Spectral gap of a quantum graph with 14 vertices and 18 wires

The wires are AB, AC, AD, BD, BK, CF, EG, EL, FH, HI, HJ, IJ, JN of length 1; AG, CE, DF, FG, IM of length 3. The Hamiltonian is −d²/dx², with ψ continuous and outgoing slopes that add up to zero at each vertex, so λ₁ = 0. Bound the gap λ₂. Which wire's length matters most?

Bounds are rounded outwards (lower ones down, upper ones up). Percentages and ratios come from the printed bounds.

Cutting BK, EL, FH, IM or JN disconnects the graph, so rearrangement compares it only with an interval of the same length 28 (Nicaise): λ₂ ≥ π²/784 ≥ 0.0125.

From above, take ψ linear on each wire, with A = −3, B = −4, C = −2, D = −3, E = −4, F = 0, G = −4, H = 5, I = 7, J = 7, K = −4, L = −4, M = 11, N = 7.

wire | ℓ | ∫ψ′² | ∫ψ | ∫ψ²
AB | 1 | 1 | −7/2 | 37/3
AC | 1 | 1 | −5/2 | 19/3
AD | 1 | 0 | −3 | 9
AG | 3 | 1/3 | −21/2 | 37
BD | 1 | 1 | −7/2 | 37/3
BK | 1 | 0 | −4 | 16
CE | 3 | 4/3 | −9 | 28
CF | 1 | 4 | −1 | 4/3
DF | 3 | 3 | −9/2 | 9
EG | 1 | 0 | −4 | 16
EL | 1 | 0 | −4 | 16
FG | 3 | 16/3 | −6 | 16
FH | 1 | 25 | 5/2 | 25/3
HI | 1 | 4 | 6 | 109/3
HJ | 1 | 4 | 6 | 109/3
IJ | 1 | 0 | 7 | 49
IM | 3 | 16/3 | 27 | 247
JN | 1 | 0 | 7 | 49
all | 28 | 166/3 | 0 | 1816/3

Its mean is zero, so λ₂ ≤ (166/3)/(1816/3) = 83/908 ≤ 0.09141.

On all such functions, ∫ψ′² − 0.087∫ψ² has the diagonal (3.159, 2.913, 2.188, 2.188, 2.188, 2.435, 1.464, 2.913, 2.188, 2.913, 0.971, 0.971, 0.2463, 0.971) and the off-diagonals −1.0145 for ℓ = 1 and −0.3768 for ℓ = 3. Of its pivots 3.16, 2.59, 1.82, 1.03, 2.10, 1.42, 0.441, 1.57, 1.53, 0.442, −3.80, 0.701, 0.118, 0.012, one is negative, so these functions' gap exceeds 0.087. The rest of a general ψ vanishes at the vertices, adds its energy without a cross term, and costs at least π²/9. By Cauchy–Schwarz, 1/λ₂ ≤ 1/0.087 + 9/π², so λ₂ ≥ 0.08060. Dividing the wires into equal elements, the same two arguments give:

length | nodes | lower | upper | width/upper | time
1 | 24 | 0.08433 | 0.08506 | 0.86% | 3 ms
1/2 | 52 | 0.08442 | 0.08461 | 0.22% | 4 ms
1/4 | 108 | 0.084452 | 0.084498 | 0.054% | 10 ms
1/8 | 220 | 0.084458 | 0.084471 | 0.015% | 40 ms

On a wire of length ℓ, a solution of energy k² is fixed by its end values, which allows an exact count. The number of levels below k² is Σ⌊kℓ/π⌋ plus the number of negative Gaussian pivots of the vertex matrix with diagonal Σ cot kℓ and off-diagonals −1/sin kℓ.

Here every kℓ is below π, so only the pivots count.

k | pivots, A to N | count
0.29062 | 10.9, 8.91, 6.27, 3.56, 7.22, 4.87, 1.47, 5.29, 5.22, 1.30, −16.8, 2.41, 0.391, 3.6×10⁻⁵ | 1
0.29063 | 10.9, 8.91, 6.27, 3.56, 7.22, 4.87, 1.47, 5.28, 5.22, 1.30, −16.8, 2.41, 0.391, −0.00024 | 2

The count alone gives 0.0844599 ≤ λ₂ ≤ 0.0844658, and its lower bound is 6.8 times the first one.

Shortening a wire cannot lower λ₂. Here each in turn loses a length of 1/2.

wire | trial ψ at its vertices | new λ₂ ≥ | new λ₂ ≤ | change of midpoint
FH | 0, 5 | 0.10617 | 0.10618 | +26%
FG | 0, −4 | 0.086008 | 0.086009 | +1.8%
IM | 7, 11 | 0.092777 | 0.092778 | +9.8%
DF | −3, 0 | 0.085631 | 0.085632 | +1.4%
CE | −2, −4 | 0.085500 | 0.085501 | +1.2%
CF | −2, 0 | 0.089052 | 0.089053 | +5.4%
HI | 5, 7 | 0.092757 | 0.092758 | +9.8%
HJ | 5, 7 | 0.089523 | 0.089524 | +6.0%
AB | −3, −4 | 0.085253 | 0.085254 | +0.94%
AC | −3, −2 | 0.085946 | 0.085948 | +1.8%
AG | −3, −4 | 0.085405 | 0.085406 | +1.1%
BD | −4, −3 | 0.085298 | 0.085299 | +0.99%
AD | −3, −3 | 0.085165 | 0.085166 | +0.83%
BK | −4, −4 | 0.085287 | 0.085288 | +0.98%
EG | −4, −4 | 0.085509 | 0.085510 | +1.2%
EL | −4, −4 | 0.085530 | 0.085532 | +1.3%
IJ | 7, 7 | 0.088135 | 0.088136 | +4.3%
JN | 7, 7 | 0.087453 | 0.087454 | +3.5%

Among these, the largest rise is 26%, for FH.